Ground-state positivity for a cluster–Ising model on an open chain of three sites

Each site has a spin ½ with Pauli matrices X, Y, Z, and a string is a product of these. Without a trial state, bound ⟨O⟩ from below in every ground state, for
  (a) H = −X₁Z₂ − Z₁X₂Z₃ − Z₂X₃ + 3X₁X₂ + 3X₂X₃
    O = −X₁X₂
  (b) H = −X₁Z₂ − Z₁X₂Z₃ − Z₂X₃ + Z₁Z₂ + Z₂Z₃
    O = −Z₁Z₂
  (c) H = −2X₁Z₂ − Z₁X₂Z₃ − 2Z₂X₃ + Z₁Z₂ + Z₂Z₃
    O = Z₂X₃

Lower bounds are rounded down. Percentages come from the rounded numbers as printed.

(a) No operator A can lower a ground state's energy E₀, so ⟨A†[H, A]⟩ = ⟨A†(H − E₀)A⟩ ≥ 0. Write Re for the Hermitian part. Squares have nonnegative means in any state. A commutator with H has mean 0 in any eigenstate. Take
  A₁ = 6Z₁ + 6iY₁X₂ − iY₁Z₂ − Z₁Z₂X₃
    [H, A₁] = 12iY₁Z₂ + 6iZ₁Y₂ − 38Z₁ − 2iY₁X₃ − 12X₁Z₃ + 6Y₁Y₂X₃ − 36iY₁X₂
    Re(A₁†[H, A₁]) = −456 − 24X₁X₃ + 72Z₁X₂Z₃ − 444X₁X₂ − 12X₂X₃ − 12Z₁Z₂Z₃ + 12Y₁Z₂Y₃ + 76X₁Z₂ + 76Z₂X₃
  A₂ = 2 + 5X₁X₂ + 4Z₁X₂Z₃ + X₂X₃ + 6iY₁Z₃ + 2X₁X₃
    A₂†A₂ = 86 + 72X₁X₂ − 44Z₁X₂Z₃ + 24X₂X₃ + 18X₁X₃ − 4Y₁X₂Y₃
  i[H, Y₂]/2 = −X₁X₂ + Z₁Z₂Z₃ − X₂X₃ − 3X₁Z₂ − 3Z₂X₃, whose mean is 0
  i[H, Y₁Z₃]/2 = Z₁Z₂Z₃ − X₁X₂ − Y₁Z₂Y₃ − 3Z₁X₂Z₃ + 3Y₁X₂Y₃, whose mean is 0
  i[H, X₁Y₂X₃]/2 = −X₂X₃ − Y₁Z₂Y₃ − X₁X₂ − 3Z₂X₃ − 3X₁Z₂, whose mean is 0
Let W = 2Re(A₁†[H, A₁]) + 3A₂†A₂ + 30(i[H, Y₂]/2) + 4(i[H, Y₁Z₃]/2) + 20(i[H, X₁Y₂X₃]/2), and compare it with O term by term:
operator | coefficient in W | in 726·O
X₁X₂ | 2·(−444) + 3·72 + 30·(−1) + 4·(−1) + 20·(−1) = −726 | −726
X₁X₃ | 2·(−24) + 3·18 = 6 | 0
Z₁X₂Z₃ | 2·72 + 3·(−44) + 4·(−3) = 0 | 0
X₂X₃ | 2·(−12) + 3·24 + 30·(−1) + 20·(−1) = −2 | 0
Z₁Z₂Z₃ | 2·(−12) + 30 + 4 = 10 | 0
Y₁Z₂Y₃ | 2·12 + 4·(−1) + 20·(−1) = 0 | 0
X₁Z₂ | 2·76 + 30·(−3) + 20·(−3) = 2 | 0
Z₂X₃ | 2·76 + 30·(−3) + 20·(−3) = 2 | 0
Y₁X₂Y₃ | 3·(−4) + 4·3 = 0 | 0
1 | 2·(−456) + 3·86 = −654 | 0
So 726·O = W + 654 − 6X₁X₃ + 2X₂X₃ − 10Z₁Z₂Z₃ − 2X₁Z₂ − 2Z₂X₃. As ⟨W⟩ ≥ 0 and no string's mean exceeds 1 in size, ⟨O⟩ ≥ (654 − 6 − 2 − 10 − 2 − 2)/726 = 316/363 ≥ 0.8705.

Numerically (uncertified) the mean is 0.894, of which the bound proves 97%.

(b) Take
  A₁ = 6X₁Z₂ + 2X₁X₂Z₃ − iY₁Z₂X₃ + 2iY₁Z₂Z₃
    [H, A₁] = −4iY₂Z₃ − 2Z₁X₃ + 4Z₁Z₃ + 8iY₁ + 2X₁Y₂Y₃ + 4iX₁Y₂ − 2X₁X₃ − 2Y₁Y₃ + 4X₁Z₃
    Re(A₁†[H, A₁]) = 18X₁Z₂ − 24X₁X₂Z₃ − 22Z₁X₂Z₃ − 58Z₁Z₂ + 32X₂ − 12Z₂X₃ + 34Z₂Z₃ − 8Y₁X₂Y₃ + 4Z₁X₂X₃
  A₂ = 3Y₁ + 7iX₁Z₂
    [H, A₂] = −6iZ₁Z₂ + 6iX₁X₂Z₃ − 6iX₁Z₂ − 14Y₁
    Re(A₂†[H, A₂]) = −84 + 18X₁Z₂ + 18Z₁X₂Z₃ − 116Z₁Z₂
  A₃ = Y₂Z₃ − 5iY₁Y₂Z₃ + iZ₁Y₂Y₃ − 3Z₁Y₂
    [H, A₃] = 2iX₁X₂Z₃ + 4iZ₁X₂Z₃ − 10Y₁X₂ − 2iZ₁Z₂ + 6iZ₂Z₃ + 2X₂Y₃ − 6iZ₁X₂X₃ + 4iX₂
    Re(A₃†[H, A₃]) = −48X₁Z₂ + 20Z₁X₂Z₃ − 10X₁X₂Z₃ − 12X₂ + 20Z₂X₃ − 52Z₂Z₃ − 6Z₁X₂X₃
  i[H, Y₁]/2 = Z₁Z₂ − X₁X₂Z₃ + X₁Z₂, whose mean is 0
  i[H, Y₂Z₃]/2 = −X₁X₂Z₃ + Z₁Z₂ + Z₁X₂Z₃ + X₂, whose mean is 0
Let W = 3Re(A₁†[H, A₁]) + 6Re(A₂†[H, A₂]) + 2Re(A₃†[H, A₃]) − 20(i[H, Y₁]/2) − 72(i[H, Y₂Z₃]/2):
operator | in W | in 962·O
Z₁Z₂ | 3·(−58) + 6·(−116) − 20 − 72 = −962 | −962
X₁Z₂ | 3·18 + 6·18 + 2·(−48) − 20 = 46 | 0
X₁X₂Z₃ | 3·(−24) + 2·(−10) − 20·(−1) − 72·(−1) = 0 | 0
Z₁X₂Z₃ | 3·(−22) + 6·18 + 2·20 − 72 = 10 | 0
X₂ | 3·32 + 2·(−12) − 72 = 0 | 0
Z₂X₃ | 3·(−12) + 2·20 = 4 | 0
Z₂Z₃ | 3·34 + 2·(−52) = −2 | 0
Y₁X₂Y₃ | 3·(−8) = −24 | 0
Z₁X₂X₃ | 3·4 + 2·(−6) = 0 | 0
1 | 6·(−84) = −504 | 0
So 962·O = W + 504 − 46X₁Z₂ − 10Z₁X₂Z₃ − 4Z₂X₃ + 2Z₂Z₃ + 24Y₁X₂Y₃. Thus ⟨O⟩ ≥ (504 − 46 − 10 − 4 − 2 − 24)/962 = 209/481 ≥ 0.4345.

Numerically the mean is 0.483, of which the bound proves 90%.

(c) Take
  A₁ = 5Z₃ − 4iZ₂Y₃ − Z₂
    [H, A₁] = −2iZ₁Y₂Z₃ + 20iZ₂Y₃ − 16Z₃ − 8X₃
    Re(A₁†[H, A₁]) = −160 + 2Z₁X₂Z₃ + 172Z₂X₃ − 16Z₂Z₃ + 8Z₁X₂X₃
  i[H, Y₃]/2 = −Z₁X₂X₃ + 2Z₂Z₃ + Z₂X₃, whose mean is 0
Let W = Re(A₁†[H, A₁]) + 8(i[H, Y₃]/2):
operator | in W | in 180·O
Z₂X₃ | 172 + 8 = 180 | 180
Z₁X₂Z₃ | 2 | 0
Z₂Z₃ | −16 + 8·2 = 0 | 0
Z₁X₂X₃ | 8 + 8·(−1) = 0 | 0
1 | −160 | 0
So 180·O = W + 160 − 2Z₁X₂Z₃. Thus ⟨O⟩ ≥ (160 − 2)/180 = 79/90 ≥ 0.8777.

Numerically the mean is 0.946, of which the bound proves 93%.